Hydrogen in a lens-shaped cavity

Hard paraboloids keep an electron to r + z < 2 and r − z < 6, with H = −½∇² − 1/r, in atomic units. Enclose E, the lowest level with L_z = 1, in the 3D continuum.

Bounds are rounded outwards (lower ones down, upper ones up), as are the least and greatest ratios before they are added. Gaps come from the printed numbers.

The cavity runs from z = −3 to 1, so the free atom gives E ≥ −0.125. The ball of radius 1 about the nucleus fits inside, so a local-energy bound in it gives E ≤ 8.224. The ball of radius 4 contains the cavity, so a local-energy bound in it gives E ≥ 0.1435.

With ξ = r + z, η = r − z and ψ = (x + iy) f(ξ)g(η), r(H − ε)ψ/ψ = α(ξ) + β(η) − 1, where
  αf = −ξf″ − 2f′ − ½εξf,
  βg = −ηg″ − 2g′ − ½εηg.
For positive f and g that vanish at the wall, min α + min β ≥ 1 proves E ≥ ε, and max α + max β ≤ 1 proves E ≤ ε, since (H − ε)ψ/ψ then has one sign (Barta). Put ξ = 2t in f and η = 6t in g, with derivatives in t from now on. When a quotient's numerator and denominator are expanded in t^j(1 − t)^(n − j), it is a weighted mean of the ratios of their coefficients.

At ε = 0.91:
  αf = −½t f″ − f′ − 0.91t f, and a finite α needs f″(1) = −2f′(1),
  f = (1 − t)(23 − 12t − t² + t³) = 23 − 35t + 11t² + 2t³ − t⁴,
  α = (35 − 18.93t + 0.92t² + 0.91t³ − 0.91t⁴)/(23 − 12t − t² + t³),
  with ratios 35/23 ≈ 1.522, 121.07/80 ≈ 1.513, 154.13/101 ≈ 1.526, 85.96/55 ≈ 1.563, 16.99/11 ≈ 1.545.
  3βg = −0.5t g″ − g′ − 8.19t g, and a finite β needs g″(1) = −2g′(1),
  g = (1 − t)(4 + 9t + t² − 7t³ − 4t⁴ + 5t⁵ − t⁶) = 4 + 5t − 8t² − 8t³ + 3t⁴ + 9t⁵ − 6t⁶ + t⁷,
  β = (−5 − 13.76t − 6.71t² + 28.81t³ − 40.67t⁴ + 60.76t⁵ − 40.95t⁶ + 8.19t⁷)/[3(4 + 9t + t² − 7t³ − 4t⁴ + 5t⁵ − t⁶)],
  with ratios −5/12 ≈ −0.417, −48.76/111 ≈ −0.439, −194.27/417 ≈ −0.466, −386.14/819 ≈ −0.471, −442.73/894 ≈ −0.495, −266.89/540 ≈ −0.494, −77.31/168 ≈ −0.460, −9.33/21 ≈ −0.444.
Since 1.51 − 0.50 > 1, E ≥ 0.91.

At ε = 0.97:
  αf = −½t f″ − f′ − 0.97t f,
  f = (1 − t)(21 − 11t − t² + t³) = 21 − 32t + 10t² + 2t³ − t⁴,
  α = (32 − 18.37t + 0.67t² + 0.97t³ − 0.97t⁴)/(21 − 11t − t² + t³),
  with ratios 32/21 ≈ 1.5238, 109.63/73 ≈ 1.5018, 137.56/92 ≈ 1.4952, 75.2/50 ≈ 1.5040, 14.3/10 ≈ 1.4300.
  3βg = −0.5t g″ − g′ − 8.73t g,
  g = (1 − t)(3 + 8t + 2t² − 7t³ − 4t⁴ + 5t⁵ − t⁶) = 3 + 5t − 6t² − 9t³ + 3t⁴ + 9t⁵ − 6t⁶ + t⁷,
  β = (−5 − 13.19t − 2.84t² + 19.54t³ − 36.89t⁴ + 62.92t⁵ − 43.65t⁶ + 8.73t⁷)/[3(3 + 8t + 2t² − 7t³ − 4t⁴ + 5t⁵ − t⁶)],
  with ratios −5/9 ≈ −0.5556, −48.19/87 ≈ −0.5539, −186.98/339 ≈ −0.5516, −367.51/684 ≈ −0.5373, −425.93/759 ≈ −0.5612, −261.76/462 ≈ −0.5666, −78.66/144 ≈ −0.5463, −10.38/18 ≈ −0.5767.
Since 1.524 − 0.537 < 1, E ≤ 0.97.

Polynomials fitted to flatten α and β do better, and are checked exactly. Numerical solutions guide the fits and each ε. The ranges are taken at ε ≈ E, and gaps are relative to the rise 1.07 above the free level. Degree 2 gave no enclosure.
degree | range of α | range of β | lower | upper | relative gap | seconds
3 | 0.14 | 0.28 | 0.82 | 1.16 | 0.32 | 0.1
4 | 0.013 | 0.27 | 0.85 | 1.04 | 0.18 | 0.1
6 | 5.5e-5 | 0.010 | 0.9388 | 0.9448 | 0.0056 | 0.1
8 | 1.3e-7 | 1.8e-4 | 0.94171 | 0.94182 | 1.0e-4 | 0.1
11 | 6.3e-13 | 1.8e-7 | 0.94176379 | 0.94176390 | 1.0e-7 | 0.2
α and β approach the separation constants 1.514 and −0.514 (uncertified).

Varying the limit on r + z:
limit on r + z | lower | upper
1.4 | 1.46134 | 1.46135
1.8 | 1.07999 | 1.08000
2 | 0.94176 | 0.94177
2.8 | 0.57646 | 0.57647